Casimir bounds for Fe₄ as a sulfide-bridged chain

All 4 sites are Fe²⁺ (s = 2). H = Σ J Sᵢ·Sⱼ over 3 bonds (model values, cm⁻¹):
J = 150 on 1–2, 3–4
J = 100 on 2–3
Bound E₀, the lowest of its 625 energies, by splitting H into solvable pieces.

Bounds are rounded outwards (lower ones down, upper ones up). Gaps, the slack and its shares come from the printed numbers.

If H is a sum of pieces, E₀ is at least the sum of their lowest eigenvalues. S(A) sums the spins on the sites A, so S(A)² = Σ s(s+1) + 2Σ Sᵢ·Sⱼ. Two such spins of sizes a and b, coupled to c (written a ⊗ b → c), have S(A)·S(B) = [c(c+1) − a(a+1) − b(b+1)]/2. Images are under (1 4)(2 3).

Minimizing each bond, E₀ ≥ −2×150×2×(2 + 1) − 100×2×(2 + 1) = −2400. That would need S₂·S(1,3) = −2×6 = −12, below its minimum −10.

A star is a site with some of its neighbours. A linear program shares the couplings among stars:
  50 S₂·S(1,3) ≥ −50×2×(4 + 1) = −500; likewise S₃·S(2,4)
  100 S₁·S₂ ≥ −100×2×(2 + 1) = −600; likewise S₃·S₄
Pairs in several pieces get their full J: 100 + 50 = 150 on 1–2; 2×50 = 100 on 2–3 (and pairs equivalent by symmetry). So E₀ ≥ −2×500 − 2×600 = −2200.

Any state's mean energy bounds E₀ from above. A collinear state with 2, 4 down satisfies every bond and gives −2×600 − 400 = −1600. In a coupled state Sᵢ acts as gᵢS(A) (projection theorem), with g = 1 at first. Joining A to B adds the energy K times the product S(A)·S(B), where K = Σ J gᵢgⱼ over the bonds between them:
  Align S(1,3) to 4: g = 1/2.
  Align S(2,4) to 4: g = 1/2.
  S(1,3) with S(2,4), 4 ⊗ 4 → 0: product (0 − 20 − 20)/2 = −20, K = 2×150×(1/2)×(1/2) + 100×(1/2)×(1/2) = 100, energy −2000.
So E₀ ≤ −2000, with S = 0.

method | certified E₀ | relative gap to −2069.3
3 bonds | ≥ −2400.0 | 16%
+ 2 stars | ≥ −2200.0 | 6.3%
+ mixtures of S(A)², S(B)², S(A)·S(B) (<0.1 s) | ≥ −2200.0 | 6.3%
SDP, ⟨O†O⟩ ≥ 0 for O linear in the spins (4 moments, <0.1 s) | ≥ −2400.1 | 16%
SDP, O quadratic (17 moments, <0.1 s) | ≥ −2074.8 | 0.27%
collinear | ≤ −1600.0 | 23%
coupled | ≤ −2000.0 | 3.3%
diagonalization (blocks ≤ 17, <0.1 s) | −2069.4 to −2069.3 | 0

Uncertified ⟨Sᵢ·Sⱼ⟩, averaged over images, in the ground state (coupled state in brackets): −5.55 (−5.00) on 1–2, −4.04 (−5.00) on 2–3. The last split's slack, −2069.3 + 2200 = 130.7, divides among its pieces by how far their means in that state (from unrounded correlations) exceed their minima:
piece | mean | minimum | share with images
100 S₁·S₂ | −555 | −600 | 69%
50 S₂·S(1,3) | −479.7 | −500 | 31%

Diagonalization finds S = 0 for the ground state. It puts other total spins, led by 1, above −1993.1, so at least 76.2 cm⁻¹ higher.